Diamagnetism and the Landau bound combined

(a) A particle in the plane has H = Π² + V, where Π = p − A and ħ = 2m = 1. The field curl A is B = 4r², and V = 2r² − r/2. Enclose its lowest energy E₀ over all angular momenta.
(b) As in (a), with V = 2r² − 2r.

Bounds are rounded outwards (lower ones down, upper ones up). Gaps and percentages come from the rounded numbers as printed.

(a) As [Π₁, Π₂] = iB, Π² − B is a square. By the diamagnetic inequality also Π² ≥ div W − W² for any radial field W, with div W = W′ + W/r. Mixing them in shares θ and 1 − θ gives H ≥ U = V + θB + (1 − θ)(div W − W²).

θ = 1 has U = 6r² − r/2, and
  U + 1/96 = 6r² − r/2 + 1/96 = 6(r − 1/24)² ≥ 0
so E₀ ≥ −1/96 > −0.011.

θ = 0 with W = 4r/3 has
  U = 2r² − r/2 + (8/3 − 16r²/9) = 2r²/9 − r/2 + 8/3
  U − 19/8 = 2r²/9 − r/2 + 7/24 = (2/9)(r − 9/8)² + 1/96 ≥ 0
so E₀ ≥ 19/8 = 2.375.

θ = 1/3 with W = 13r/6 has
  U = 2r² − r/2 + (1/3)·4r² + (2/3)(13/3 − 169r²/36) = 11r²/54 − r/2 + 26/9
  U − 23/9 = 11r²/54 − r/2 + 1/3 = (3/16)(r − 4/3)² + 7r²/432 ≥ 0
so E₀ ≥ 23/9 > 2.555.

Upper bound. Take A azimuthal, of size r³. Radial states see the potential r⁶ + 2r² − r/2. The state ψ = e^(−a²r²/2) has ⟨rⁿ⁺²⟩/⟨rⁿ⟩ = (n + 2)/(2a²) and ⟨r⟩ = √π/(2a), and kinetic energy a². So ⟨H⟩ = a² + 6/a⁶ + 2/a² − √π/(4a), which has a minimum near a = 1.51, and a = 3/2 gives E₀ ≤ 9/4 + 128/243 + 8/9 − √π/6 = 3563/972 − √π/6 < 3.371.

So 2.555 ≤ E₀ ≤ 3.371, a gap of 31% of ⟨Π²⟩ (2.66). Numerically (uncertified) E₀ ≈ 3.2904. On the same scale the lower bounds −0.011, 2.375 and 2.555 miss it by 124%, 34% and 28%, and the upper by 3.0%.

(b) θ = 1 has U = 6r² − 2r, and
  U + 1/6 = 6r² − 2r + 1/6 = 6(r − 1/6)² ≥ 0
so E₀ ≥ −1/6 > −0.17.

θ = 0 with W = r has
  U = 2r² − 2r + (2 − r²) = r² − 2r + 2
  U − 1 = r² − 2r + 1 = (r − 1)² ≥ 0
so E₀ ≥ 1.

θ = 1/2 with W = 2r has
  U = 2r² − 2r + (1/2)·4r² + (1/2)(4 − 4r²) = 2r² − 2r + 2
  U − 3/2 = 2r² − 2r + 1/2 = 2(r − 1/2)² ≥ 0
so E₀ ≥ 3/2 = 1.5.

Upper bound. Take A azimuthal, of size r³. Radial states see the potential r⁶ + 2r² − 2r. The state ψ = e^(−a²r²/2) has ⟨rⁿ⁺²⟩/⟨rⁿ⟩ = (n + 2)/(2a²) and ⟨r⟩ = √π/(2a), and kinetic energy a². So ⟨H⟩ = a² + 6/a⁶ + 2/a² − √π/a, which has a minimum near a = 1.47, and a = 3/2 gives E₀ ≤ 9/4 + 128/243 + 8/9 − 2√π/3 = 3563/972 − 2√π/3 < 2.49.

So 1.50 ≤ E₀ ≤ 2.49, a gap of 38% of ⟨Π²⟩ (2.62). Numerically (uncertified) E₀ ≈ 2.350. On the same scale the lower bounds −0.17, 1.00 and 1.50 miss it by 96%, 52% and 32%, and the upper by 5.3%.